Frustrating spins 1/2 on a 10-site fragment of the face-centred cubic lattice

All 10 sites have spin s = 1/2. H = Σ J Sᵢ·Sⱼ over 18 bonds:
J = 2 on 1–2, 2–5, 2–6, 4–5, 4–6, 4–8
J = 1 on 1–3, 2–7, 3–7, 4–9, 8–10, 9–10
J = x on 2–4, 5–7, 5–9, 6–7, 6–9, 7–9
As x rises from 0, bound the first point x* at which the ground state's total spin changes.

Bounds are rounded outwards (lower ones down, upper ones up), and the intercepts and slopes of the states' lines are rounded up. Percentages come from the printed bounds.

Write H = A + xB. For x ≤ 0, Lieb–Mattis applies to the sublattices {1,5…9} and {2,3,4,10}, of spins 6×1/2 = 3 and 4×1/2 = 2, so S = 1. Let E be the lowest energy with S = 1, and F that of the other 5 sectors. Certified diagonalization (<0.1 s) gives, at x = 0:
S | multiplets | energy ≥ | slope ⟨B⟩ ≤
0 | 42 | −6.533 | −0.254
1 | 90 | −7.081 | 0.995
2 | 75 | −5.808 | 1.285
3 | 35 | −4.413 | 1.297
4 | 9 | −0.626 | 1.326
The one sector left out has energy ≥ 4.499.

Split B into solvable pieces, with S(…) summing spins:
  0.5 S(5,6)·S(7,9) ≥ −0.5×1×(1 + 1) = −1
  0.25 S(5,7,9)² ≥ 0.25×(1/2)×(3/2) = 0.1875; likewise S(6,7,9)²
  S₂·S₄ ≥ −(1/2)×(1/2 + 1) = −0.75
Pairs in several pieces get their full J: 2×0.5 = 1 on 5–7, 7–9 (and pairs equivalent by symmetry). Subtract the squares' s(s+1) terms, 1.5×0.75 = 1.125. So B ≥ −1 + 2×0.1875 − 0.75 − 1.125 = −2.5. By Weyl, F ≥ −6.533 − 2.5x while E's state at x = 0 gives E ≤ −7.08 + 0.995x, so x* ≥ 0.547/3.495 ≥ 0.156.

E and F are concave, so they lie above their chords and below their states' lines ⟨A⟩ + x⟨B⟩. The spin holds while one of E's lines is under F's chords, and has changed once one of F's lines is under E's chords. A coarse scan first finds the spin changed at x = 0.5, so start there.
x = 0.5: E ≥ −6.706 with line −6.918 + 0.427x, and F ≥ −6.746 (S = 0) with line −6.468 − 0.554x.
  −6.918 + 0.427x minus F's chord is −0.385 at 0 and 0.0415 at 0.5, so x* ≥ 0.5×0.385/0.4265 ≥ 0.451.
  −6.468 − 0.554x minus E's chord is 0.613 at 0 and −0.039 at 0.5, so x* ≤ 0.5×0.613/0.652 ≤ 0.471.
x = 0.46: E ≥ −6.7235 with line −6.9487 + 0.4898x, and F ≥ −6.7236 (S = 0) with line −6.4763 − 0.5373x.
  −6.9487 + 0.4898x minus F's chord is −0.4157 at 0 and 0.000208 at 0.46, so x* ≥ 0.46×0.4157/0.415908 ≥ 0.4597.
  −6.4763 − 0.5373x minus E's chord is 0.000042 at 0.46 and −0.03895 at 0.5, so x* ≤ 0.46 + 0.04×0.000042/0.038992 ≤ 0.4601.

So 0.4597 ≤ x* ≤ 0.4601. The width is 0.087% of the lower end, and Weyl's bound reached 34% of that end. To first order in x, S = 0 would cross at (−6.533 + 7.081)/(0.995 + 0.254) ≈ 0.439. Classical spins start to cant near 0.250. Further diagonalization finds a ground state with S = 0 at x = 0.461, 0.5, 1, 1.5, 2, 3, 5 and 10.